A correlation in the spin-1 Ising antiferromagnet in a field on the bilayer honeycomb lattice

The infinite bilayer honeycomb lattice has sites A, B, C and D in each cell (x,y). The bonds are A–B, A–C, A–C(−1,0), A–C(0,−1), B–D, B–D(−1,0), B–D(0,−1), C–D and their translates, where a bare letter means cell 0. Each site has a spin σ = +1, 0 or −1. The Boltzmann weight has a factor (3/4)^(σᵢσⱼ) for each bond and (3/2)^σᵢ for each site. Bound ⟨σᵢσⱼ⟩ on sites B and D(0,−1), averaged over the lattice's symmetries, in any periodic Gibbs state.

Bounds are rounded outwards (lower ones down, upper ones up), and the gaps between them come from the printed numbers.

Averaging over lattice symmetries keeps a state Gibbs. In a Gibbs state any finite set of free sites has Boltzmann probabilities given its boundary (the Dobrushin–Lanford–Ruelle equations), but the boundary's distribution is unknown. So any quantity's average lies between its least and greatest conditional mean, and terms that average to zero by symmetry may be added to it first. The tables give these conditional means, with one boundary state for each distinct row of means, and in each ⟨X⟩ is the wanted average.

Let site 0 = A be free, with the boundary 1 = B, 2 = C, 3 = C(−1,0), 4 = C(0,−1). Take X = (σ₀σ₂ + σ₀σ₃ + σ₀σ₄)/3, Y = σ₀ and V = σ₁. By symmetry ⟨Y⟩ = ⟨V⟩.
boundary | odds +:0:− | X | Y | V | X + (1/10)(Y − V) | X − (1/23)(Y − V)
++++ | 59049:124416:262144 | −0.45577 | −0.45577 | 1 | −0.601 | −0.392
+++0 | 6561:10368:16384 | −0.1966 | −0.2949 | 1 | −0.326 | −0.140
+++− | 729:864:1024 | −0.0376 | −0.1127 | 1 | −0.149 | 0.011
++0− | 81:72:64 | 0 | 17/217 | 1 | −0.092 | 200/4991
++−− | 9:6:4 | −5/57 | 5/19 | 1 | −0.161 | −0.056
+0−− | 4:2:1 | −2/7 | 3/7 | 1 | −0.343 | −0.261
+−−− | 64:24:9 | −55/97 | 55/97 | 1 | −296/485 | −0.548
0+++ | 6561:10368:16384 | −0.2949 | −0.2949 | 0 | −0.324 | −0.282
0++0 | 729:864:1024 | −0.075 | −0.113 | 0 | −0.086 | −0.070
0++− | 81:72:64 | 17/651 | 17/217 | 0 | 0.034 | 0.023
0+0− | 9:6:4 | 0 | 5/19 | 0 | 0.026 | −0.011
0+−− | 4:2:1 | −1/7 | 3/7 | 0 | −0.100 | −0.161
00−− | 64:24:9 | −0.378 | 55/97 | 0 | −0.321 | −0.403
0−−− | 1024:288:81 | −0.677 | 0.677 | 0 | −0.609 | −0.706
−+++ | 729:864:1024 | −0.1127 | −0.1127 | −1 | −0.024 | −0.151
−++0 | 81:72:64 | 34/651 | 17/217 | −1 | 0.160 | 0.005
−++− | 9:6:4 | 5/57 | 5/19 | −1 | 0.214 | 0.033
−+0− | 4:2:1 | 0 | 3/7 | −1 | 0.143 | −0.062
−+−− | 64:24:9 | −55/291 | 55/97 | −1 | −0.032 | −0.257
−0−− | 1024:288:81 | −0.4513 | 0.6770 | −1 | −0.284 | −0.524
−−−− | 16384:3456:729 | −0.761 | 0.761 | −1 | −0.585 | −0.838
X + (1/10)(Y − V) is least at +−−−, so ⟨X⟩ ≥ −296/485. X − (1/23)(Y − V) is greatest at ++0−, so ⟨X⟩ ≤ 200/4991.

Let sites 0 = A and 1 = B be free, with the boundary 2 = C, 3 = C(−1,0), 4 = C(0,−1), 5 = D, 6 = D(−1,0), 7 = D(0,−1). Take X = (σ₀σ₂ + σ₀σ₃ + σ₀σ₄ + σ₁σ₅ + σ₁σ₆ + σ₁σ₇)/6, Y = (σ₀ + σ₁)/2 and V = (σ₂ + σ₃ + σ₄ + σ₅ + σ₆ + σ₇)/6. By symmetry ⟨Y⟩ = ⟨V⟩.
boundary | X | Y | V | X + (2/9)(Y − V) | X + (1/16)(Y − V)
++++++ | −0.245 | −0.245 | 1 | −0.522 | −0.323
+++++0 | −0.158 | −0.168 | 5/6 | −0.381 | −0.221
+++++− | −0.133 | −0.088 | 2/3 | −0.301 | −0.180
++++0− | −0.171 | −0.013 | 1/2 | −0.285 | −0.203
++++−− | −0.2635 | 0.0532 | 1/3 | −0.326 | −0.281
+++0−− | −0.397 | 0.107 | 1/6 | −0.410 | −0.401
+++−−− | −0.5575 | 0.1499 | 0 | −0.5242 | −0.548
++0++0 | −0.0616 | −0.0925 | 2/3 | −0.230 | −0.109
++0++− | −0.026 | −0.014 | 1/2 | −0.140 | −0.058
++0+0− | −0.054 | 0.061 | 1/3 | −0.115 | −0.071
++0+−− | −0.1392 | 0.1278 | 1/6 | −0.148 | −0.142
++00−− | −0.2676 | 0.1830 | 0 | −0.227 | −0.256
++0−−− | −0.425 | 0.227 | −1/6 | −0.338 | −0.400
++−++− | 0.0214 | 0.0642 | 1/3 | −0.038 | 0.005
++−+0− | 0.005 | 0.140 | 1/6 | −0.001 | 0.003
++−+−− | −0.070 | 0.209 | 0 | −0.024 | −0.057
++−0−− | −0.192 | 0.266 | −1/6 | −0.096 | −0.165
++−−−− | −0.345 | 0.311 | −1/3 | −0.202 | −0.305
+0−+0− | 0 | 105/481 | 0 | 0.049 | 105/7696
+0−+−− | −0.0651 | 57/197 | −1/6 | 0.036 | −0.037
+0−0−− | −0.179 | 0.350 | −1/3 | −0.027 | −0.136
+0−−−− | −0.3273 | 0.3977 | −1/2 | −0.128 | −0.271
+−−+−− | −69/569 | 207/569 | −1/3 | 0.034 | −0.078
+−−0−− | −0.228 | 0.428 | −1/2 | −0.022 | −0.170
+−−−−− | −0.372 | 0.479 | −2/3 | −0.117 | −0.300
0−−0−− | −0.330 | 0.495 | −2/3 | −0.072 | −0.257
0−−−−− | −0.470 | 0.550 | −5/6 | −0.163 | −0.384
−−−−−− | −0.608 | 0.608 | −1 | −0.251 | −0.508
X + (2/9)(Y − V) is least at +++−−−, so ⟨X⟩ ≥ −0.5242. X + (1/16)(Y − V) is greatest at +0−+0−, so ⟨X⟩ ≤ 105/7696.

Using every such identity gives a linear program for the boundary states' probabilities. Each row below adds one set of free sites, which replaces any that it contains. Gaps are relative to |⟨σᵢσⱼ⟩|, which is 0.113 at the Monte Carlo estimate.
region added | unknowns | ⟨σᵢσⱼ⟩ ≥ | ⟨σᵢσⱼ⟩ ≤ | gap | time
each single site | 30 | −0.438 | 0.027 | 412% | 0.01 s
C(−1,0), A | 216 | −0.200 | −0.055 | 128% | 0.03 s
A, B | 308 | −0.199 | −0.055 | 127% | 0.07 s
C(−1,0), A, B | 1,134 | −0.168 | −0.068 | 88% | 3 s
C(−1,0), D(−1,0), A, B | 891 | −0.168 | −0.068 | 88% | 1 s

In row 2, the range is [−0.340, 0.330] from one region and its own symmetries alone, [−0.275, 0.056] with identities between single sites and [−0.205, −0.055] with those between pairs. The largest shifts, in total variation, that each neighbour alone can cause in a site's distribution sum to as much as 4×43/217 ≈ 0.793, so Dobrushin's criterion proves the Gibbs state unique. With the weight (3/4)^(σᵢσⱼ) changed to w^(σᵢσⱼ), row 2 gives [−0.934, −0.135] at w = 2/5, [−0.566, −0.096] at w = 3/5, [−0.077, −0.023] at w = 5/6 and [−0.001, 0.013] at w = 10/11.